An electron in a spherical shell with a metal core and a Neumann wall: local-energy bounds

In effective atomic units, H = −½∇² − 0.5/(r² − 1) acts in the 3D continuum region 1 < r < 3, with ψ = 0 at r = 1 and ∂ψ/∂r = 0 at r = 3. The potential is the attraction to the electron's image in a grounded metal core. Bound E, the lowest level with ℓ = 1, from both sides. Levels are counted within that sector.

Bounds are rounded outwards (lower ones down, upper ones up). Gaps come from the printed numbers.

Put r = 1 + 2x and write the radial function as f(x)/r. On 0 < x < 1,
  Hf = [−(x + 5x² + 8x³ + 4x⁴)f″ − (1 − 4x − 4x²)f]/(8x + 40x² + 64x³ + 32x⁴).
The boundary conditions are f(0) = 0 and f′(1) = (2/3)f(1). If f > 0 inside, E lies between the extremes of the local energy e = Hf/f (Barta). For e to stay finite, f needs f″(0) = −f′(0).

For f = a₀ + a₁x + a₂x² + a₃x³ that means a₀ = 0, a₁ + 2a₂ = 0 and 2a₀ − a₁ − 4a₂ − 7a₃ = 0, so f = 14x − 7x² + 2x³ = x(14 − 7x + 2x²). Then e = (121 + 78x − 60x² − 40x³)/(112 + 504x + 632x² + 80x³ − 96x⁴ + 64x⁵), which is least at x = 1 and greatest at x = 0, so 11/144 ≤ E ≤ 121/112.

Degree 4 allows:
  f = x(10 − 5x + 10x² − 6x³) = 10x − 5x² + 10x³ − 6x⁴,
  f′ = 10 − 10x + 30x² − 24x³,
  f″ = −10 + 60x − 72x²,
  (8x + 40x² + 64x³ + 32x⁴)·Hf = 35x² − 138x³ − 54x⁴ + 352x⁵ + 264x⁶,
  e = (35 − 138x − 54x² + 352x³ + 264x⁴)/(80 + 360x + 520x² + 352x³ + 240x⁴ − 64x⁵ − 192x⁶).
Expand both polynomials in x^j(1 − x)^(6 − j):
j | numerator | denominator | ratio
0 | 35 | 80 | 0.438
1 | 72 | 840 | 0.086
2 | −219 | 3520 | −0.062
3 | −544 | 7632 | −0.071
4 | 141 | 9216 | 0.015
5 | 888 | 5832 | 0.152
6 | 459 | 1296 | 0.354
The denominators are positive, so f has no other zero and e is a weighted mean of the ratios. Rows 3 and 0, rounded outwards, prove −0.072 ≤ E ≤ 0.438.

Degree 9 does better:
  f = x(38 − 19x + 51x² − 115x³ + 186x⁴ − 222x⁵ + 174x⁶ − 78x⁷ + 15x⁸) = 38x − 19x² + 51x³ − 115x⁴ + 186x⁵ − 222x⁶ + 174x⁷ − 78x⁸ + 15x⁹,
  f′ = 38 − 38x + 153x² − 460x³ + 930x⁴ − 1332x⁵ + 1218x⁶ − 624x⁷ + 135x⁸,
  f″ = −38 + 306x − 1380x² + 3720x³ − 6660x⁴ + 7308x⁵ − 4368x⁶ + 1080x⁷,
  (8x + 40x² + 64x³ + 32x⁴)·Hf = 55x² + 179x³ + 1127x⁴ − 2566x⁵ + 2258x⁶ + 5910x⁷ − 11178x⁸ + 681x⁹ + 8580x¹⁰ − 4260x¹¹,
  e = (55 + 179x + 1127x² − 2566x³ + 2258x⁴ + 5910x⁵ − 11178x⁶ + 681x⁷ + 8580x⁸ − 4260x⁹)/(304 + 1368x + 2080x² + 1120x³ − 456x⁴ − 64x⁵ + 736x⁶ − 1920x⁷ + 1032x⁸ + 1176x⁹ − 1536x¹⁰ + 480x¹¹).
Expand both polynomials in x^j(1 − x)^(11 − j):
j | numerator | denominator | ratio
0 | 55 | 304 | 0.1809
1 | 784 | 4712 | 0.1664
2 | 5942 | 32480 | 0.1829
3 | 24707 | 131560 | 0.1878
4 | 61932 | 347864 | 0.1780
5 | 107536 | 630552 | 0.1705
6 | 140524 | 800760 | 0.1755
7 | 130593 | 712920 | 0.1832
8 | 78281 | 435232 | 0.1799
9 | 29658 | 174096 | 0.1704
10 | 7330 | 41040 | 0.1786
11 | 786 | 4320 | 0.1819
Rows 1 and 3, rounded outwards, prove 0.1663 ≤ E ≤ 0.1879. Subdivision sharpens that to 0.1759 ≤ E ≤ 0.1820, with e least near x = 0.06.

The next level in the sector is Δ ≈ 2.46 higher. Polynomials fitted to flatten e about a numerical solution's energy, checked exactly, give:
degree | lower | upper | gap/Δ | seconds
5 | 0.08 | 0.29 | 0.085 | 0.007
7 | 0.166 | 0.191 | 0.010 | 0.01
9 | 0.1769 | 0.1796 | 0.0011 | 0.02
11 | 0.17803 | 0.17830 | 1.1e-4 | 0.02
14 | 0.1781611 | 0.1781689 | 3.2e-6 | 0.02
17 | 0.17816484 | 0.17816507 | 9.3e-8 | 0.04

At E ≈ 0.1782 the eigenfunction's series begins x − 0.5x² + 1.35x³ − 3.18x⁴ + 6.34x⁵, and f/38 begins x − 0.5x² + 1.34x³ − 3.03x⁴ + 4.89x⁵. The printed f of degree 9 has ⟨r⟩ ≈ 2.467, against 2.467 for the eigenfunction (both uncertified). Its bounds are 0.0025 Δ apart, while its mean energy is only 6.9e-8 Δ above E (from unrounded values).

The sector's lowest level of H + gr² is concave in g, with slope ⟨r²⟩. Local-energy bounds put it above 0.24046 at g = 0.01, above 0.11559 at g = −0.01 and below 0.17817 at g = 0. The two chords give 6.229 ≤ ⟨r²⟩ ≤ 6.258.